Low levels of a Molière-type screened nucleus, bounded by tangent power laws

In the continuum in three dimensions, H = −½∇² + V(r) in atomic units, with V(r) = −50(0.35e^(−r) + 0.55e^(−4r) + 0.1e^(−20r))/r. A level (n,ℓ) has n radial nodes and angular momentum ℓ. Bound (0,0), (0,1), (1,0), (0,2), (1,1), (0,3), (2,0), (2,1) and (3,0), with errors relative to each level's binding energy.

Bounds are rounded outwards (lower ones down, upper ones up). Errors and gaps come from the printed numbers.

Here V′ = 17.5(1 + r)e^(−r)/r² + 27.5(1 + 4r)e^(−4r)/r² + 5(1 + 20r)e^(−20r)/r² is positive, and V″ = −17.5(2 + 2r + r²)e^(−r)/r³ − 55(1 + 4r + 8r²)e^(−4r)/r³ − 10(1 + 20r + 200r²)e^(−20r)/r³. If V is a convex function of h(r), each tangent c + a h lies below V and bounds every level from below, by min–max. Concavity gives upper bounds. Any contact radius t is valid. The tables round the best t, and give the tangent's a and c, the level in the potential a h, and the bound that results. Errors are measured from the middle of the node count's intervals, in the last table.

For h = −1/r, rV″ + 2V′ = −17.5e^(−r) − 440e^(−4r) − 2000e^(−20r) is negative, so V is concave in h. Then a = 17.5(1 + t)e^(−t) + 27.5(1 + 4t)e^(−4t) + 5(1 + 20t)e^(−20t) and c = 17.5e^(−t) + 110e^(−4t) + 100e^(−20t). The Coulomb levels give E ≤ c − 0.5a²/N², with N = n + ℓ + 1. This is best where t³V′ = 17.5t(1 + t)e^(−t) + 27.5t(1 + 4t)e^(−4t) + 5t(1 + 20t)e^(−20t) equals N².
level | N | t | a | c | level of a h | upper | error
(0,0) | 1 | 0.02 | 49.6053 | 185.73 | −1230.34 | −1044.6 | 0.78%
(0,1) | 2 | 0.087 | 46.017 | 111.26 | −264.70 | −153.4 | 4.4%
(1,0) | 2 | 0.087 | 46.02 | 111.3 | −264.7 | −153 | 9.4%
(0,2) | 3 | 0.24 | 37.9464 | 56.71 | −80.00 | −23.2 | 16%
(1,1) | 3 | 0.24 | 37.9464 | 56.71 | −80.00 | −23.2 | 32%
(2,0) | 3 | 0.24 | 37.9464 | 56.71 | −80.00 | −23.2 | 38%
No tangent was found that puts (0,3), (2,1) or (3,0) appreciably below the threshold.

From below, V ≥ −50/r gives E ≥ −1250/N²: −1250 for (0,0), −313 for (0,1), −313 for (1,0), −139 for (0,2), −139 for (1,1), −78.2 for (0,3), −139 for (2,0), −78.2 for (2,1) and −78.2 for (3,0).

A validated node count gives the true levels. They are shown with the gap between the best bounds above (or the threshold, for want of an upper one), the uncertified mean radius, and the local power 1 + rV″/V′ there:
level | E between | envelope gap | ⟨r⟩ | power
(0,0) | −1052.79 and −1052.78 | 20% | 0.0304 | −1.03
(0,1) | −160.46 and −160.44 | 99% | 0.110 | −1.14
(1,0) | −168.80 and −168.79 | 95% | 0.129 | −1.16
(0,2) | −27.48 and −27.47 | 421% | 0.281 | −1.36
(1,1) | −33.94 and −33.93 | 341% | 0.319 | −1.41
(0,3) | −0.4445 and −0.4444 | 17600% | 0.970 | −1.93
(2,0) | −37.51 and −37.50 | 309% | 0.332 | −1.43
(2,1) | −6.140 and −6.139 | 1270% | 0.768 | −1.86
(3,0) | −7.555 and −7.554 | 1040% | 0.752 | −1.85

Of the eight steps between these levels in order of energy, the envelopes prove (0,0) < (1,0) and (0,1) < (2,0). Concavity in −1/r itself (Baumgartner–Grosse–Martin) puts (1,0) below (0,1), (1,1) below (0,2), (2,0) below (1,1) and (3,0) below (2,1), in fact by 8.3, 6.5, 3.6 and 1.4.